Rydberg blockade on a 16-site patch of the square lattice, at detuning Δ = 1

16 atoms sit on a square grid of spacing 1 (dots are empty):
  .  .  .  1  .  .
  .  .  2  3  .  .
  4  5  6  7  8  .
  .  9 10 11 12 13
  .  . 14 15  .  .
  .  . 16  .  .  .
A radius of 2.1 blockades 50 pairs. No such pair may be doubly excited. In units of half the Rabi frequency, H = −Σ σˣᵢ − Δk on the allowed configurations, where k counts excited atoms and Δ = 1. Bound the lowest energy E₀.

Bounds, including those on Hψ/ψ, ⟨k⟩ and the cliques' levels, are rounded outwards (lower ones down, upper ones up). Widths come from the printed bounds.

Keeping the blockade only inside the cliques {1,2,3,7}, {4,5,6,9}, {8,11,12,13}, {10,14,15,16} enlarges the space, which can only lower the energy. Each clique is then a superatom whose drive grows as √size, with lowest level −(1 + √(1 + 4×4))/2 > −2.562, so E₀ ≥ −4×2.562 = −10.248.

Off-diagonal elements are ≤ 0, so E₀ ≥ min Hψ/ψ for any ψ > 0 (Barta). The N(k) configurations with k excitations leave at most F(k) atoms free to be excited. Take ψ = 0.64ᵏ. Then Hψ/ψ (last column) is lowest for an excited set that leaves the most free:
k | N | such a set | its free atoms | F | −k/0.64 − k − 0.64F ≥
0 | 1 | {} | {1…16} | 16 | −10.24
1 | 16 | {1} | {4,5,6,8…16} | 12 | −10.25
2 | 70 | {1,4} | {8,10…16} | 8 | −10.25
3 | 112 | {1,4,8} | {10,14,15,16} | 4 | −10.25
4 | 59 | {1,4,8,10} | {} | 0 | −10.25
So this ψ gives E₀ ≥ −10.25. From above, ψ = 0.75ᵏ weights the rows by N×0.5625ᵏ ≈ 1, 9, 22.1, 19.9, 5.91. The unrounded weights give ⟨k⟩ ≥ 2.357, so E₀ ≤ −(1 + 2/0.75)⟨k⟩ ≤ −8.64.

Now let ψ be any function of k. Barta gives E₀ ≥ −10.25 if every ratio r(k) = ψ(k+1)/ψ(k) has F(k)r(k) ≤ 10.25 − k − k/r(k−1). Rounding each down:
  r(0) = 10.25/16 → 0.64
  r(1) = (10.25 − 1 − 1/0.64)/12 → 0.64
  r(2) = (10.25 − 2 − 2/0.64)/8 → 0.64
  r(3) = (10.25 − 3 − 3/0.64)/4 → 0.64
and finally 10.25 − 4 − 4/0.64 ≈ 0 ≥ 0. This is a tridiagonal eigenproblem with squared off-diagonals (k+1)F(k) = 16, 24, 24, 16. Rayleigh's upper bound replaces F(k) by its mean (k+1)N(k+1)/N(k), giving 16, 2²×70/16 ≈ 17.5, 3²×112/70 ≈ 14.4, 4²×59/112 ≈ 8.43.

Barta's and Rayleigh's bounds, each optimized separately, with parameters counted after symmetry and widths relative to the 5.0578 that driving provably gains below −4:
  ψ(k), from the two tridiagonal eigenvalues (4 parameters): [−10.2463, −8.6903], 31%
  a factor per excited atom (4 parameters): [−10.1906, −9.0117], 23%
  × a function of k (7 parameters): [−9.6155, −9.0180], 12%
  × a factor per free atom (10 parameters): [−9.2453, −9.0555], 3.8%
  × pair factors at distance 2 in the blockade graph (23 parameters): [−9.1565, −9.0569], 2.0%
  eigenvector (all 258 configurations): [−9.0579, −9.0578]

Eigenvectors also give E₀ ≥ −8.4685 at Δ = 0.75 and −9.6855 at 1.25. By concavity in Δ, the ground state's ⟨k⟩ lies between 4(9.0578 − 8.4685) = 2.3572 and 4(9.6855 − 9.0578) = 2.5108.